Ground-state bootstrap of coupled anharmonic modes

On the whole of ℝ⁴, with ħ = 1, H = ½(p_x² + p_y² + p_z² + p_w²) + V and
  V = 0.5x² + 0.1x⁴ + 2y² + y⁴ + z² + 0.5z⁴ − w² + 0.5w⁴ − 0.25y²w² + 0.5xw + y²z.
Bound the ground energy E₀ on both sides.

Bounds, including derived ones, are rounded outwards (lower ones down, upper ones up). Widths and growth factors come from the printed numbers.

The ground state is invariant under y → −y and (x, w) → (−x, −w). The partial derivatives of V are
  V_x = 0.4x³ + x + 0.5w
  V_y = 4y³ − 0.5yw² + 2yz + 4y
  V_z = 2z³ + y² + 2z
  V_w = −0.5y²w + 2w³ + 0.5x − 2w
Stationarity, ⟨[H, O]⟩ = 0, gives
  O = xp_x: ⟨p_x²⟩ = 0.4⟨x⁴⟩ + ⟨x²⟩ + 0.5⟨xw⟩
  O = yp_y: ⟨p_y²⟩ = 4⟨y⁴⟩ − 0.5⟨y²w²⟩ + 2⟨y²z⟩ + 4⟨y²⟩
  O = zp_z: ⟨p_z²⟩ = 2⟨z⁴⟩ + ⟨y²z⟩ + 2⟨z²⟩
  O = wp_w: ⟨p_w²⟩ = −0.5⟨y²w²⟩ + 2⟨w⁴⟩ + 0.5⟨xw⟩ − 2⟨w²⟩
  O = p_z: 2⟨z³⟩ + ⟨y²⟩ + 2⟨z⟩ = 0
  O = xp_w − wp_x: −0.4⟨x³w⟩ − 0.5⟨xy²w⟩ + 2⟨xw³⟩ + 0.5⟨x²⟩ − 3⟨xw⟩ − 0.5⟨w²⟩ = 0
So E₀ = ⟨ε⟩, with ε = 0.3x⁴ + 3y⁴ − 0.75y²w² + 1.5z⁴ + 1.5w⁴ + 2.5y²z + x² + xw + 4y² + 2z² − 2w².

Every state has ⟨O†O⟩ ≥ 0, and the ground state also has ⟨O†[H, O]⟩ ≥ 0, as O cannot lower its energy. For O = ∂_x + W, with a polynomial W, these are ⟨P⟩ ≥ 0 and ⟨N⟩ ≥ 0, where
  P = xV_x + W² − W_x, N = ½V_xx − 2WV_x + 0.5|∇W|², and likewise in the other variables.

From below:
  O = ∂_x + 1.1x + 0.3w: P₁ = 0.4x⁴ + 2.21x² + 1.16xw + 0.09w² − 1.1
  O = ∂_y + 2.1y: P₂ = 4y⁴ − 0.5y²w² + 2y²z + 8.41y² − 2.1
  O = ∂_z + 1.6z + 0.6y² − 0.1z²: P₃ = 0.36y⁴ − 0.12y²z² + 2.01z⁴ + 2.92y²z − 0.32z³ + 4.56z² + 0.2z − 1.6
  O = ∂_w + 0.3x + 0.5w: P₄ = −0.5y²w² + 2w⁴ + 0.09x² + 0.8xw − 1.75w² − 0.5
  ε − 0.5P₁ − 0.5P₂ − 0.5P₃ − 0.5P₄ = 0.1x⁴ + 0.82y⁴ + 0.06y²z² − 0.25y²w² + 0.495z⁴ + 0.5w⁴ + 0.04y²z + 0.16z³ − 0.15x² + 0.02xw − 0.205y² − 0.28z² − 1.17w² − 0.1z + 2.65
This equals 1.72 + Σ vᵀGv, where the positive pivots of G's Gaussian elimination show that it is a sum of squares:
  v = (w², z², y², x², z, 1), G = [0.5, 0, −0.125, 0, 0, −0.58985; 0, 0.495, 0.03, 0, 0.08, −0.17; −0.125, 0.03, 0.82, 0, 0.02, −0.1025; 0, 0, 0, 0.1, 0, −0.0825; 0, 0.08, 0.02, 0, 0.06, −0.05; −0.58985, −0.17, −0.1025, −0.0825, −0.05, 0.93], pivots ≈ 0.50, 0.50, 0.79, 0.10, 0.047, 0.028
  v = (w, x), G = [0.0097, 0.01; 0.01, 0.015], pivots ≈ 0.0097, 0.0047
Hence E₀ ≥ 1.72.

From above:
  O = ∂_x + 1.3x + 0.1w: N₅ = −1.04x⁴ − 0.08x³w − 2x² − 1.5xw − 0.1w² + 1.35
  O = ∂_y + 2.7y: N₆ = −21.6y⁴ + 2.7y²w² − 10.8y²z − 15.6y² − 0.25w² + z + 5.645
  O = ∂_z + 2.2z: N₇ = −8.8z⁴ − 4.4y²z − 5.8z² + 3.42
  O = ∂_w + 0.1x + 2.1w: N₈ = 0.1xy²w − 0.4xw³ + 2.1y²w² − 8.4w⁴ − 0.1x² − 1.7xw − 0.25y² + 11.4w² + 1.21
  −ε − 0.42N₅ − 0.21N₆ − 0.26N₇ − 0.19N₈ − 0.02V_z = 0.1368x⁴ + 0.0336x³w − 0.019xy²w + 0.076xw³ + 1.536y⁴ − 0.216y²w² + 0.788z⁴ + 0.096w⁴ + 0.912y²z − 0.04z³ − 0.141x² − 0.047xw − 0.6965y² − 0.492z² − 0.0715w² − 0.25z − 2.87155
This equals −3.22 + vᵀGv:
  v = (w², z², y², xw, x², z, 1), G = [0.096, 0, −0.108, 0.038, −0.02, 0, −0.03575; 0, 0.788, 0, 0, 0, −0.02, −0.33; −0.108, 0, 1.536, −0.0095, 0, 0.456, −0.34825; 0.038, 0, −0.0095, 0.04, 0.0168, 0, −0.0235; −0.02, 0, 0, 0.0168, 0.1368, 0, −0.0705; 0, −0.02, 0.456, 0, 0, 0.168, −0.125; −0.03575, −0.33, −0.34825, −0.0235, −0.0705, −0.125, 0.34845], pivots ≈ 0.096, 0.79, 1.4, 0.024, 0.11, 0.013, 0.021
Hence E₀ ≤ 3.22.

Give weight 1 to x, y, z and w and weight 2 to each momentum. Both conditions, for all O up to a total weight, and stationarity, for products of two such O, form a semidefinite program in the moments. Its least and greatest ⟨H⟩ bound E₀, and its duals are checked exactly. The width between the bounds is relative to the zero-point energy, E₀ − min V ≈ 3.16.

constraints | free moments | lower | upper | width | seconds
⟨V⟩ with position moments only | 25 | −0.6264 | none | — | 0.04
weight 2, without ⟨O†[H, O]⟩ ≥ 0 | 23 | 1.79 | none | — | 0.06
weight 2 (19 operators) | 33 | 1.79 | 3.09 | 0.41 | 0.09
weight 3 (55 operators) | 119 | 2.513 | 2.70 | 0.059 | 1
weight 4 (140 operators) | 293 | 2.53449 | 2.558 | 0.0074 | 34

Trial states give E₀ ≤ 2.572 (Hartree product) and E₀ ≤ 2.53478 (15 oscillator states a variable). The bootstrap's upper bound passes the first at weight 4.

With constraints left out at weight 3, each bound's distance from the opposite end of the best interval, [2.53449, 2.53478], grows by the factor in brackets:

restriction | lower | upper
momenta appear in no product | 2.505 (×1.4) | 3.04 (×3.1)
⟨O†O⟩ only without momenta | 0.78 (×81) | 3.00 (×2.8)
⟨O†[H, O]⟩ ≥ 0 only to weight 2, stationarity kept | 1.79 (×34) | 3.09 (×3.4)
no O of weight 3 acts on x | 2.467 (×3.1) | 2.76 (×1.4)
no O of weight 3 acts on z | 2.435 (×4.6) | 2.84 (×1.8)

The same constraints bound other means. The further columns are uncertified.

mean of | certified at weight 3 | a loose optimum at weight 2, without ⟨O†[H, O]⟩ ≥ 0 | Hartree product state
z | [−0.0623, −0.0568] | −0.063 | −0.059
x² | [0.431, 0.480] | 0.5821 | 0.41
y² | [0.2044, 0.2104] | 0.24 | 0.21
z² | [0.2679, 0.2725] | 0.31 | 0.27
w² | [0.52, 0.87] | 1.24 | 0.63
xw | [−0.24, −0.09] | −0.37 | 0 within 10⁻⁴
z²w² | [0.14, 0.26] | 0.39 | 0.17
y²w² | [0.110, 0.199] | 0.30 | 0.13
x⁴ | [0.53, 0.66] | 0.3389 | 0.49

The loose optimum has ⟨x⁴⟩/⟨x²⟩² = 1.00, as if |x| took a single value, while the true ratio is in [2.3, 3.6]. O = −0.48x + w + 0.02x³ has zero mean, ⟨O[H, O]⟩ ≤ 0.6038 and ⟨O²⟩ ≥ 0.7021, so E₁ − E₀ ≤ 0.860 (diagonalization gives 0.647). The variance of y is at least 0.204, so the dipole sum rule makes its polarizability at least 4 × 0.204² ≥ 0.166.